Barta's bound for the XXZ model on a 10-site fragment of the face-centred cubic lattice

For 10 spins 1/2, H = Σ (−SᵢˣSⱼˣ − SᵢʸSⱼʸ − 0.5 SᵢᶻSⱼᶻ) over 16 bonds: 1–4, 1–5, 2–4, 2–7, 2–9, 3–5, 3–8, 3–10, 4–7, 4–9, 5–8, 5–10, 6–7, 6–8, 7–9, 8–10. Bound the lowest energy E with total Sᶻ = 0, and the step from E to the lowest energy with Sᶻ = 1.

Bounds are rounded outwards (lower ones down, upper ones up) unless marked “about”, and the stars' minima are rounded down. Errors and the step's range come from the printed bounds.

Every exchange element is −1/2, though the graph has odd loops, so E ≥ min Hψ/ψ for any ψ > 0 on the 252 configurations with 5 spins down. If a counts antiparallel bonds, ψ = 1 has Hψ/ψ = −2 − 0.25a. As a is at most 12 and averages 16×2×5×5/(10×9) = 80/9, −5 ≤ E ≤ −4.222.

Take ψ = tᵃ with t = 1.07. Exchanging an antiparallel bond's spins adds −½t^(the change in a) to the diagonal energy. The worst configuration at each a:
a | configurations | down spins of the worst | Hψ/ψ
12 | 8 | {2…6} | 1 − ½(2 + 4t⁻¹ + 6t⁻²) ≥ −4.490
11 | 24 | {3…7} | 0.75 − ½(2t + 2 + 4t⁻¹ + 3t⁻²) ≥ −4.500
10 | 68 | {1,2,3,5,7} | 0.5 − ½(t² + 2t + 4 + 2t⁻¹ + t⁻²) ≥ −4.514
9 | 72 | {1,3,4,6,7} | 0.25 − ½(2t² + 4t + 1 + 2t⁻¹) ≥ −4.470
8 | 40 | {1…5} | −½(2t² + 4t + 2) ≥ −4.285
7 | 16 | {1,2,4,5,7} | −0.25 − ½(2t² + 3t + 1 + t⁻¹) ≥ −3.968
6 | 12 | {1,2,4,5,9} | −0.5 − ½(2t² + 4t) ≥ −3.785
5 | 8 | {1,2,4,6,7} | −0.75 − ½(2t⁴ + 2t + 1) ≥ −3.631
2 | 4 | {1,2,4,7,9} | −1.5 − ½(2t⁴) ≥ −2.811
So E ≥ −4.514. Raising t worsens the row a = 10, and lowering it a = 11. Numerically, those values of a hold 36% and 16% of the true state's weight.

For comparison, a star of d bonds with Sᶻ = m has its lowest level at −Δ/4 − ½√((d+1)²/4 + (Δ² − 1)m²) if |m| ≤ (d − 1)/2, where Δ = −0.5 is the zz coupling. Its polarized states, at Δd/4, lie higher. H is half the sum of the stars of 2, 3 and 4 bonds around every site, with the minima 0.125 − ½√(1.5² − 0.75×0.5²), 0.125 − 4/4 and 0.125 − ½√(2.5² − 0.75×0.5²), so E ≥ ½(−2×0.594 − 4×0.875 − 4×1.107) = −4.558.

The eigenvector certifies −4.35118 ≤ E ≤ −4.35117. Barta's and Rayleigh's bounds, each optimized, with parameters counted after symmetry and errors relative to that upper end:
  tᵃ (1 parameter): −4.513 (3.7%) and −4.316 (0.81%)
  a factor per bond (4 parameters): −4.459 (2.5%) and −4.3426 (0.20%)
  + pairs at distance 2 (7 parameters): −4.371 (0.46%) and −4.35092 (0.0057%)
  + all pairs (8 parameters): −4.367 (0.36%) and −4.35096 (0.0048%)
Rayleigh's best t is about 1.144, and at its unrounded value Barta's bound is about −4.7.

With 4 spins down, such functions give [−4.282, −4.25778]. So by them alone the step lies between −4.282 + 4.35096 = 0.06896 and −4.25778 + 4.367 = 0.10922. That sector's eigenvector certifies [−4.25843, −4.25842], and the two eigenvectors narrow the difference to [0.09274, 0.09276].